The ground-state spin of Cr₁₁Ni as an elongated pentagonal bipyramid

Sites 1…11 are Cr³⁺ (s = 3/2); site 12 is Ni²⁺ (s = 1). H = Σ J Sᵢ·Sⱼ over 25 bonds (model values, cm⁻¹):
J = 16 on 6–12, 7–12, 8–12, 9–12, 10–12
J = 10 on 1–2, 1–5, 1–11, 2–3, 2–11, 3–4, 3–11, 4–5, 4–11, 5–11, 6–7, 6–10, 7–8, 8–9, 9–10
J = 8 on 1–6, 2–7, 3–8, 4–9, 5–10
Without diagonalizing, which total spin from 1/2 to 35/2 has the least energy E(S)? M is the total Sᶻ.

Bounds are rounded outwards (lower ones down, upper ones up). Differences and the percentage come from the printed bounds.

Lieb–Mattis fails on the loop 1–2–11–1, with its 3 antiferromagnetic bonds. A best collinear state turns 3, 5, 6, 7, 9, 11 down and frustrates 1–2, 3–11, 5–11, 6–7, 8–12, 10–12, for an energy −547.5 + 2×138 = −271.5 and |M| = 1/2.

S(A) sums the spins on the sites A, and a ⊗ b → c gives the sizes of two spins and of their sum. In a coupled state Sᵢ acts as gᵢS(A) (projection theorem), with g = 1 at first. Joining A to B adds the energy K times the product S(A)·S(B), where K = Σ J gᵢgⱼ over the bonds between them:
  Align S(1,4) to 3: g = 1/2.
  Align S(2,8) to 3: g = 1/2.
  Align S(3,7) to 3: g = 1/2.
  Align S(6,9) to 3: g = 1/2.
  S(2,8) with S(3,7), 3 ⊗ 3 → 0: product (0 − 12 − 12)/2 = −12, K = 2×10×(1/2)×(1/2) + 2×8×(1/2)×(1/2) = 9, energy −108.
  S(6,9) with S₁₂, 3 ⊗ 1 → 2: product (6 − 12 − 2)/2 = −4, K = 2×16×(1/2) = 16, energy −64; g scales by (12 − 4)/6 = 4/3 and −1/3.
  S₅ with S(6,9,12), 3/2 ⊗ 2 → 7/2: product (15.75 − 3.75 − 6)/2 = 3, K = 0, energy 0; g scales by (3.75 + 3)/15.75 = 3/7 and 4/7.
  S(5,6,9,12) with S₁₀, 7/2 ⊗ 3/2 → 2: product (6 − 15.75 − 3.75)/2 = −6.75, K = 8×(3/7) + 2×10×(8/21) + 16×(−4/21) = 8, energy −54; g scales by (15.75 − 6.75)/6 = 3/2 and −1/2.
  S(5,6,9,10,12) with S₁₁, 2 ⊗ 3/2 → 7/2: product (15.75 − 6 − 3.75)/2 = 3, K = 10×(9/14) = 45/7, energy 135/7; g scales by (6 + 3)/15.75 = 4/7 and 3/7.
  S(1,4) with S(5,6,9,10,11,12), 3 ⊗ 7/2 → 1/2: product (0.75 − 12 − 15.75)/2 = −13.5, K = 2×10×(18/49)×(1/2) + 2×8×(16/49)×(1/2) + 2×10×(3/7)×(1/2) = 74/7, energy −999/7.
So min E ≤ −108 − 64 − 54 + 135/7 − 999/7 = −2446/7, with S = 1/2 carried by S(1,4,5,6,9,10,11,12). A matrix-product state certifies E(1/2) ≤ −381.63. Any sector with a lower bound above that is out.

Split H − 55M into solvable pieces, whose minima add up to a lower bound. M′ is a piece's own M:
  S₁·S₂ − M′ is least at 3/2 ⊗ 3/2 → 0: −3.75 − 1×0 = −3.75; likewise S₁·S₅, S₂·S₃, S₃·S₄ and S₄·S₅
  4 S₁₂·S(6…10) is least at 1 ⊗ 15/2 → 13/2: 4×(−8.5) = −34
  2.5 S(1,2,11)² − 11M′ is least at spin 3/2: 2.5×3.75 − 11×(3/2) = −7.125; likewise S(1,5,11)², S(2,3,11)², S(3,4,11)² and S(4,5,11)²
  3 S(6,7,12)² − 12M′ is least at spin 1: 3×2 − 12×1 = −6; likewise S(6,10,12)², S(7,8,12)², S(8,9,12)² and S(9,10,12)²
  4 S(1,7)·S(2,6) − 15.5M′ is least at 3 ⊗ 3 → 3: 4×(−6) − 15.5×3 = −70.5; likewise S(1,10)·S(5,6), S(2,8)·S(3,7), S(3,9)·S(4,8) and S(4,10)·S(5,9)
Bonds in several pieces get their full J: 5 + 4 + 1 = 10 on 1–2; 2×4 = 8 on 1–6; 2×5 = 10 on 1–11; 6 + 4 = 10 on 6–7; 2×6 + 4 = 16 on 6–12 (and bonds equivalent by symmetry). The pieces' fields total 2×15.5 + 2×11 + 2×1 = 55 on 1…5; 2×15.5 + 2×12 = 55 on 6…10; 5×11 = 55 on 11; 5×12 = 60 on 12. The field in excess on single spins costs at most 5×1 = 5. Subtract the squares' s(s+1) terms, 283.125. The sum is −5×3.75 − 34 − 5×7.125 − 5×6 − 5×70.5 − 5 − 283.125 = −759, so at M = S, E(S) ≥ −759 + 55S. That reaches −381.63 at S ≈ 6.86, and excludes S ≥ 15/2.

A moment bound minimizes ⟨H⟩ requiring only ⟨O†O⟩ ≥ 0 for spin polynomials O of a given degree (at degree 3, scalars and vectors on connected sites), and that S² acts as S(S+1) in the moments used. Optimality adds two facts about a sector's lowest state: ⟨[H, Sᵢ·Sⱼ×Sₖ]⟩ = 0, and ⟨[O, [H, O]]⟩ ≥ 0 for O = Σ c Sᵢ·Sⱼ. Certified bounds on E(S) (costs are for S = 1/2), with a dash where one wasn't run:
S | multiplets | degree 1 (12 moments, <0.1 s) ≥ | degree 2 (275, 0.2 s) ≥ | + optimality (275, 0.4 s) ≥ | + degree 3 (2271, 6 s) ≥ | trial ≤
1/2 | 81,994 | −514.55 | −398.79 | −396.26 | −388.20 | −381.63
3/2 | 149,226 | −511.24 | −393.37 | −390.75 | −383.05 | −375.04
5/2 | 191,136 | −502.33 | −382.11 | −379.44 | – | –
7/2 | 203,972 | −487.99 | −365.25 | – | – | –
9/2 | 190,960 | −468.23 | −342.94 | – | – | –
11/2 | 160,248 | −443.05 | −315.16 | – | – | –
13/2 | 121,716 | −412.44 | −281.82 | – | – | –
The spins not listed are already excluded.

Degree 1 removes none; degree 2 removes S = 7/2 to 13/2; optimality removes S = 5/2; degree 3 removes none. E(1/2) is enclosed to 6.57 cm⁻¹ (1.7% of 381.63). The bounds don't decide between S = 1/2 and 3/2. The trial energy for S = 3/2 is 6.59 cm⁻¹ above that for 1/2, and E(3/2) is enclosed to 8.01.

Uncertified, symmetrized ⟨Sᵢ·Sⱼ⟩ at S = 1/2 in the last relaxation (trial state in brackets), for one bond of each symmetry class: −1.82 (−1.82) on 1–2, −2.72 (−2.71) on 1–6, −0.92 (−0.86) on 1–11, −1.83 (−1.82) on 6–7, −0.64 (−0.61) on 6–12.